The mixture A₃B in a two-dimensional trap, with Coulomb forces

Three bosons A of mass 4 and one particle B of mass 1 move in ℝ², each with p²/2m + ½mx² (ħ = ω = 1). A pair at distance r has V = 4/r for AA and V = 6/r for AB. E is the ground-state energy.

Bounds, including those on the pairs' levels, are rounded outwards (lower ones down, upper ones up). The gap and its percentage come from the printed numbers.

The total mass is 12 + 1 = 13. Post's identity makes H − 1 a sum of pair terms ½wp² + ½kr² + V, with k = mm′/13 and w = (m + m′)²/(13mm′). Bazley's projection certifies their levels.
pair | number | k | w | √(wk) | first order | level ≥
AA | 3 | 16/13 | 4/13 | 0.6154 | 0.6154 + 10.0265 | 4.5792
AB | 3 | 4/13 | 25/52 | 0.3846 | 0.3846 + 9.5120 | 3.6748
So E ≥ 1 + 3 × 4.5792 + 3 × 3.6748 = 25.7620.

The internal kinetic energy of A₃ can be reshared, since any normalized mix of pᵢ − P/N, pⱼ − P′/N′ and two species' relative momentum is conjugate to r, with P and P′ their total momenta. A share s from N bosons of total mass M gives like pairs w = 4s/M, and n unlike pairs √w = Σ√(s(N − 1)²/Mn) + √((M + M′)²/13MM′n). A gives 0.922 (was 12/13) to AA and 0.078 (was 1/13) to AB (0.38 s to optimize).
pair | w, rounded down | √(wk) | first order | level ≥
AA | 0.922 × 1/3 ≥ 0.30733 | 0.6150 | 0.6150 + 10.0295 | 4.5789
AB | [√(0.078 × 1/9) + √(13/36)]² ≥ 0.48166 | 0.3850 | 0.3850 + 9.5076 | 3.6751
Now E ≥ 1 + 3 × 4.5789 + 3 × 3.6751 = 25.7620.

From above take exp(−½Σar²), with a = 0.19 for AA and 0.035 for AB. A pair has ⟨r²⟩ = R and ⟨1/r⟩ = √(π/R), where R is its resistance in a network of conductances a. Modes within A have stiffness 3 × 0.19 + 1 × 0.035 = 0.605. Energies are rounded up.
pair | R | (1/2)a(1/m + 1/m′) | (1/2)kR | ⟨V⟩ | all such pairs
AA | 2/0.605 ≈ 3.3058 | 0.0475 | 2.0344 | 3.8994 | 17.9439
AB | (2/3)/0.605 + 1/0.1050 ≈ 10.626 | 0.0219 | 1.6348 | 3.2625 | 14.7576
With the centre of mass, E ≤ 33.7015.

So 25.7620 ≤ E ≤ 33.7015. The gap 7.9395 is 37% of the trial state's Σ|⟨V⟩| = 21.5, and resharing gained nothing. Gaussians of the unrounded widths overshoot the reshared levels by totals of 4.2041 for AA and 3.7346 for AB, leaving 0.0008 for the trial state's extra kinetic energy and rounding.

Scaling every V gives:
V for AB | A's share to AB | Post | reshared | upper
1.2/r | 0.08 | 11.110 | 11.110 | 12.700
24/r | 0.077 | 59.488 | 59.488 | 82.954